Ground state of a quantum graph with three independent loops and two Dirichlet ends

The wires are AG of length 1; BC, BE, DG, EF, EH, FG, FH, DO, HO of length 2; AB, AD of length 4. On each, the Hamiltonian is −d²/dx². At an end marked O, ψ = 0. At the vertices A to H, ψ is continuous and its outgoing slopes add up to zero. Bound the lowest level λ₁.

Bounds are rounded outwards (lower ones down, upper ones up), and the tabulated energies are rounded up. Gaps come from the printed bounds.

The total length is 27, and cutting BC would isolate a part from O, so rearrangement onto an interval with one free end gives λ₁ ≥ π²/2916 ≥ 0.00338.

The torsion function w solves −w″ = 1. Its vertex values, named after the vertices, obey Σ(own − neighbour's)/ℓ = Σℓ/2, summed over a vertex's wires, of lengths ℓ:

6A − B − D − 4G = 18
−A + 5B − 2C − 2E = 16
−B + C = 2
−A + 5D − 2G = 16
−B + 3E − F − H = 6
−E + 3F − G − H = 6
−2A − D − F + 4G = 5
−E − F + 3H = 6

So (A, B, C, D, E, F, G, H) = (15810, 18332, 19178, 10370, 15363, 14439, 14636, 10780)/423.

wire | ℓ | w, with x from the first end | maximum | ∫w | ∫w²
AB | 4 | 5270/141 + 2953x/846 − x²/2 | 43.47 at x = 2953/846 | 166.76 | 6966
AD | 4 | 5270/141 − 514x/423 − x²/2 | 37.38 at A | 129.12 | 4224
AG | 1 | 5270/141 − 1925x/846 − x²/2 | 37.38 at A | 36.07 | 1302
BC | 2 | 18332/423 + 2x − x²/2 | 45.34 at C | 89.34 | 3992
BE | 2 | 18332/423 − 2123x/846 − x²/2 | 43.34 at B | 80.32 | 3234
DG | 2 | 10370/423 + 284x/47 − x²/2 | 34.60 at G | 59.78 | 1804
EF | 2 | 1707/47 − 13x/141 − x²/2 | 1707/47 at E | 71.12 | 2530
EH | 2 | 1707/47 − 3737x/846 − x²/2 | 1707/47 at E | 62.47 | 1971
FG | 2 | 4813/141 + 1043x/846 − x²/2 | 34.89 at x = 1043/846 | 69.40 | 2408
FH | 2 | 4813/141 − 2813x/846 − x²/2 | 34.13 at F | 60.29 | 1830
DO | 2 | 10370/423 − 4762x/423 − x²/2 | 24.52 at D | 25.18 | 417
HO | 2 | 10780/423 − 4967x/423 − x²/2 | 25.48 at H | 26.15 | 450

For a positive function, the least value of −w″/w is a lower bound (Barta), so λ₁ ≥ 1/max w ≥ 0.02205. As a trial state, w gives λ₁ ≤ ∫w/∫w² ≈ 876.0/31128, at most 0.02815.

A bound on λ₂ comes from the trace of the Green function. Between vertices it is the inverse R of the conductance matrix, and 423R has the lower triangle

A: 972
B: 672 1328
C: 672 1328 2174
D: 492 368 368 632
E: 522 810 810 306 954
F: 540 624 624 336 666 864
G: 744 584 584 488 504 570 848
H: 354 478 478 214 540 510 358 632

Setting ψ = 0 at all vertices lowers no level, and reduces Σ1/λₙ by T = Σℓ(Rᵤᵤ + Rᵤᵥ + Rᵥᵥ)/3 = (11888 + 8384 + 2564 + 9660 + 6184 + 3936 + 4968 + 4252 + 4564 + 4012 + 1264 + 1264)/1269 = 20980/423. It leaves the lowest levels π²/16 and π²/16. So 1/λ₁ ≤ T + 16/π², or λ₁ ≥ 0.01952, and 1/λ₂ ≤ T + 32/π² − 1/0.02815, or λ₂ ≥ 0.0577.

The energy of w is 876.0/31128 ≈ 0.028142, and its variance is 27/31128 − 0.028142² ≈ 7.54×10⁻⁵. Temple's bound is 0.028142 − 7.54×10⁻⁵/(0.0577 − 0.028142), so λ₁ ≥ 0.02559, above Barta's 0.02205. Each further step solves −v″ = w and replaces w by v. The table gives its energy and variance, and Temple's bound both with λ₂ ≥ 0.0577 and with λ₂ ≥ 0.151, which an exact count of levels proves.

step | upper | variance | lower, with 0.0577 | with 0.151 | smaller gap/upper | time so far
1 | 0.028143 | 7.54×10⁻⁵ | 0.02559 | 0.02752 | 2.2% | <1 ms
2 | 0.0279822 | 5.0×10⁻⁷ | 0.0279653 | 0.0279781 | 0.015% | 2 ms
3 | 0.02797902 | 1.25×10⁻⁸ | 0.02797859 | 0.02797891 | 0.00039% | 4 ms
4 | 0.0279789282 | 3.63×10⁻¹⁰ | 0.0279789159 | 0.0279789252 | 1.1×10⁻⁵% | 6 ms